35 spin-polarized electrons in a three-dimensional parabolic dot

N = 35 spin-polarized electrons have H = Σ½(pᵢ² + rᵢ²) + ΣV(rᵢⱼ) on ℝ³, in oscillator units, with V = 2/r for each of 595 pair distances r. This is Hooke's atom with ω = 1/4 in atomic units. E is the ground-state energy.

Bounds are rounded outwards (lower ones down, upper ones up), and the constants in the tangent bound in the safe direction. Gaps come from the printed numbers.

Filling shells gives 1 × 1.5 + 3 × 2.5 + 6 × 3.5 + 10 × 4.5 + 15 × 5.5 = 157.5 for V = 0, of which 156 is internal. Keeping fractions x of the internal kinetic energy and y of the trap leaves 156√(xy).

Tangent: convexity in r² gives 1/r ≥ 3/(2 × 4.45) − r²/(2 × 4.45³). Over 595 pairs that uses 35 × 2/4.45³ ≤ 0.79437 of the trap, so E ≥ 1.5 + 156√0.20563 + 1785/4.45, at least 473.36.

Pairs: give them 0.2 of the kinetic energy and 0.84 of the trap, as 0.4p²/35 + 0.84r²/70 + 2/r each. Its levels are certified to be at least 0.7084 in odd states. So E ≥ 1.5 + 156√(0.8 × 0.16) + 595 × 0.7084 ≥ 478.81. Giving them everything, as Hall and Post do, yields 468.51.

Onsager: centre a countercharge 35 on the centre of mass, ρ = 0, filling a ball of radius 4.4. Its potential is at least 52.5(1 − ρ²/58.08)/4.4, and its self-energy is 735/4.4. Spreading each electron in a ball of radius 4.4/∛35 costs at most 0.9∛35/4.4. As field energy is positive, ΣV + 0.82175 × ½Σρᵢ² ≥ 2 × (250.568 − 23.418) up to rounding, so E ≥ 1.5 + 156√0.17825 + 454.300, at least 521.66.

From above, take the closed-shell determinant at internal frequency Ω. By relative quanta q, with 1/r in units of √(Ω/2π):
q | pairs | ⟨1/r⟩ | product
1 | 3045/16 | 4/3 | 253.750
3 | 455/2 | 1 | 227.500
5 | 2205/16 | 5/6 | 114.844
7 | 315/8 | 35/48 | 28.711
The sum is 624.805, so the energy is 1.5 + 78(Ω + 1/Ω) + 498.522√Ω, and Ω = 0.41 gives E ≤ 542.94.

Relative to the shift 542.94 − 157.5, the gaps are 18% for the tangent, 17% for pairs and 5.5% for Onsager, so 521.66 ≤ E ≤ 542.94.

For other N:
N | free | tangent point | tangent bound | radius | Onsager | Ω | upper
17 | 61.5 | 3.65 | 146.18 | 3.6 | 155.39 | 0.51 | 164.26
34 | 152 | 4.45 | 451.61 | 4.35 | 497.02 | 0.41 | 517.69
36 | 164 | 4.5 | 495.94 | 4.45 | 547.14 | 0.41 | 569.34
70 | 399 | 5.5 | 1477.03 | 5.4 | 1671.04 | 0.33 | 1721.71